The equation of state of the extended Hubbard model on a chain with 7-rings and five sites per cell

Spin-½ electrons move on an infinite one-dimensional lattice with sites A, B, C, D and E in each cell. Each cell's bonds, with the far end's cell offset in brackets, are of four types:
  α: A–D
  β: A–E, D–B(1)
  γ: B–C, C–E
  δ: A–D(1)
Coordination numbers are 3 for A and D, and 2 for B, C and E.

  H = Σ_bonds [−t T_ij + V n_i n_j] + Σ_sites U d_i,

with T_ij = Σ_σ (c†_iσ c_jσ + h.c.), n_i = n_i↑ + n_i↓ and d_i = n_i↑ n_i↓. Here t = 1, V = 2 and U = 8. Let e(n) be the ground-state energy per site at n electrons per site. What do bounds on it prove about the chemical potential, the charge gap at n = 1 and phase separation?

Bounds are rounded outwards (lower ones down, upper ones up), and the lines' intercepts down. Percentages come from the printed numbers.

Lower bounds come from Anderson's argument. In a symmetry-averaged state equivalent terms have equal means, so one cell of H − μ Σ n_i has the same mean as any cluster operator h with the same total coefficient for each type of term. That mean is at least the lowest level of h over all particle numbers, or the sum of these if several clusters share h. The equivalent sites are A ~ D and B ~ E. The coefficients are optimized on the sites A0 D0 E0 D1 (I) and A0 B0 C0 E0 (II), and then on A0 A1 C1 D1 E1 B2 C2 D2, there with T_ij and S_i·S_j allowed on further pairs (S_i the spin at i), in 5 s a point. Sites are named by position, so B1 is site B of cell 1. Upper bounds are from matrix-product states of bond dimension up to 56. The gap between the two is given relative to the energy that the upper bound gains over uncorrelated sites, filled at random so as to minimize just the on-site terms.

At n = 1, with sites numbered from 1 as listed, the coefficients on four sites, at μ = 9.19, round to
  h on I = −T_12 − 1.03 T_13 − T_14 + 14.57 d_1 + 0.62 d_2 + 0.62 d_4 + 2.08 d_3 + 2 n_1 n_2 + 3.32 n_1 n_3 + 2 n_1 n_4 − 13.24 n_1 − 2.05 n_2 − 2.05 n_4 − 4.33 n_3.
  h on II = −0.97 T_14 − 0.53 T_23 − 1.47 T_34 + 0.19 d_1 + 1.44 d_2 + 12.48 d_4 + 8 d_3 + 0.68 n_1 n_4 + 1.57 n_2 n_3 + 2.43 n_3 n_4 − 1.04 n_1 − 2.92 n_2 − 11.13 n_4 − 9.19 n_3.
With 0, 1, 2, … electrons the lowest levels are about 0.00, −13.53, −15.895, −15.922, −15.924, −15.70, −15.924, −12.38, 3.83 on I; 0.00, −11.99, −19.06, −20.50, −21.140, −21.145, −20.97, −16.52, −7.73 on II. The proved minima give e ≥ [−15.9242 − 21.1449 + 9.19 × 5]/5 ≥ 1.776. A separate certificate, not shown, has less rounded coefficients, and its own minima over all particle numbers give 1.777.

The table's other lower bounds, including all those on 8 sites, come from separate certificates that are not shown. Unless stated otherwise, what follows uses the better lower bound in each row. Each certificate holds at every density, as a line of slope μ below e(n).
n | lower bound, 4 sites | lower bound, 8 sites | upper bound | uncorrelated sites | gap | the better bound's line
1/5 | −0.505 | −0.448 | −0.406 | 0.096 | 8.4% | −0.103 − 1.727n
2/5 | −0.678 | −0.648 | −0.523 | 0.384 | 14% | −0.685 + 0.091n
3/5 | −0.395 | −0.312 | −0.181 | 0.864 | 13% | −2.205 + 3.154n
4/5 | 0.438 | 0.472 | 0.626 | 1.536 | 17% | −3.444 + 4.894n
1 | 1.777 | 1.776 | 1.934 | 2.400 | 34% | −7.412 + 9.189n
6/5 | 3.941 | 4.024 | 4.138 | 5.056 | 12% | −10.244 + 11.89n
7/5 | 6.538 | 6.607 | 6.731 | 7.904 | 11% | −13.702 + 14.506n
8/5 | 9.678 | 9.791 | 9.853 | 10.944 | 5.7% | −17.32 + 16.944n
9/5 | 13.311 | 13.327 | 13.376 | 14.176 | 6.1% | −22.238 + 19.758n
Exactly, e(0) = 0 and e(2) = 17.6.

Since e is convex, its slopes on either side of n lie between those of any chords to a lower and a higher density. The best chords give:
  n = 1/5: μ ≥ (−0.448 − 0)/0.2 ≥ −2.24 and μ ≤ (−0.523 + 0.448)/0.2 ≤ −0.37
  n = 2/5: μ ≥ (−0.648 + 0.406)/0.2 ≥ −1.21 and μ ≤ (−0.181 + 0.648)/0.2 ≤ 2.34
  n = 3/5: μ ≥ (−0.312 + 0.523)/0.2 ≥ 1.05 and μ ≤ (0.626 + 0.312)/0.2 ≤ 4.69
  n = 4/5: μ ≥ (0.472 + 0.181)/0.2 ≥ 3.26 and μ ≤ (1.934 − 0.472)/0.2 ≤ 7.31
  n = 1: μ ≥ (1.777 − 0.626)/0.2 ≥ 5.75 and μ ≤ (4.138 − 1.777)/0.2 ≤ 11.81
  n = 6/5: μ ≥ (4.024 − 1.934)/0.2 ≥ 10.45 and μ ≤ (6.731 − 4.024)/0.2 ≤ 13.54
  n = 7/5: μ ≥ (6.607 − 4.138)/0.2 ≥ 12.34 and μ ≤ (9.853 − 6.607)/0.2 ≤ 16.23
  n = 8/5: μ ≥ (9.791 − 6.731)/0.2 ≥ 15.30 and μ ≤ (13.376 − 9.791)/0.2 ≤ 17.93
  n = 9/5: μ ≥ (13.327 − 9.853)/0.2 ≥ 17.37 and μ ≤ (17.6 − 13.327)/0.2 ≤ 21.37
The charge gap at n = 1, the jump of the slope, is at most 11.81 − 5.75 = 6.06. Chords cannot show that it is positive.

If two densities coexist, e is linear between them. That rules out these pairs, and any that enclose them:
  0 and 2/5: mixed with weights 1/2 and 1/2, they have energy at least −0.324, but e(1/5) ≤ −0.406;
  1/5 and 3/5: mixed with weights 1/2 and 1/2, they have energy at least −0.380, but e(2/5) ≤ −0.523;
  2/5 and 4/5: mixed with weights 1/2 and 1/2, they have energy at least −0.088, but e(3/5) ≤ −0.181;
  3/5 and 1: mixed with weights 1/2 and 1/2, they have energy at least 0.732, but e(4/5) ≤ 0.626;
  4/5 and 6/5: mixed with weights 1/2 and 1/2, they have energy at least 2.248, but e(1) ≤ 1.934;
  1 and 7/5: mixed with weights 1/2 and 1/2, they have energy at least 4.192, but e(6/5) ≤ 4.138;
  6/5 and 8/5: mixed with weights 1/2 and 1/2, they have energy at least 6.907, but e(7/5) ≤ 6.731;
  7/5 and 9/5: mixed with weights 1/2 and 1/2, they have energy at least 9.967, but e(8/5) ≤ 9.853;
  8/5 and 2: mixed with weights 1/2 and 1/2, they have energy at least 13.695, but e(9/5) ≤ 13.376.

At a given μ the density minimizes e − μn. A line a + sn and a trial value Φ of e − μn then require a + (s − μ)n ≤ Φ.
  At μ = 2.5 the state with n = 3/5 reaches −1.681, so n ≥ (−1.681 + 0.685)/(0.091 − 2.5) ≥ 0.41 and n ≤ (−1.681 + 3.444)/(4.894 − 2.5) ≤ 0.74.
  At μ = 7 the state with n = 1 reaches −5.066, so n ≥ (−5.066 + 3.444)/(4.894 − 7) ≥ 0.77 and n ≤ (−5.066 + 10.244)/(11.89 − 7) ≤ 1.06.
  At μ = 11 the state with n = 1 reaches −9.066, so n ≥ (−9.066 + 3.444)/(4.894 − 11) ≥ 0.92 and n ≤ (−9.066 + 13.702)/(14.506 − 11) ≤ 1.33.
  At μ = 15.5 the state with n = 7/5 reaches −14.969, so n ≥ (−14.969 + 10.244)/(11.89 − 15.5) ≥ 1.30 and n ≤ (−14.969 + 17.320)/(16.944 − 15.5) ≤ 1.63.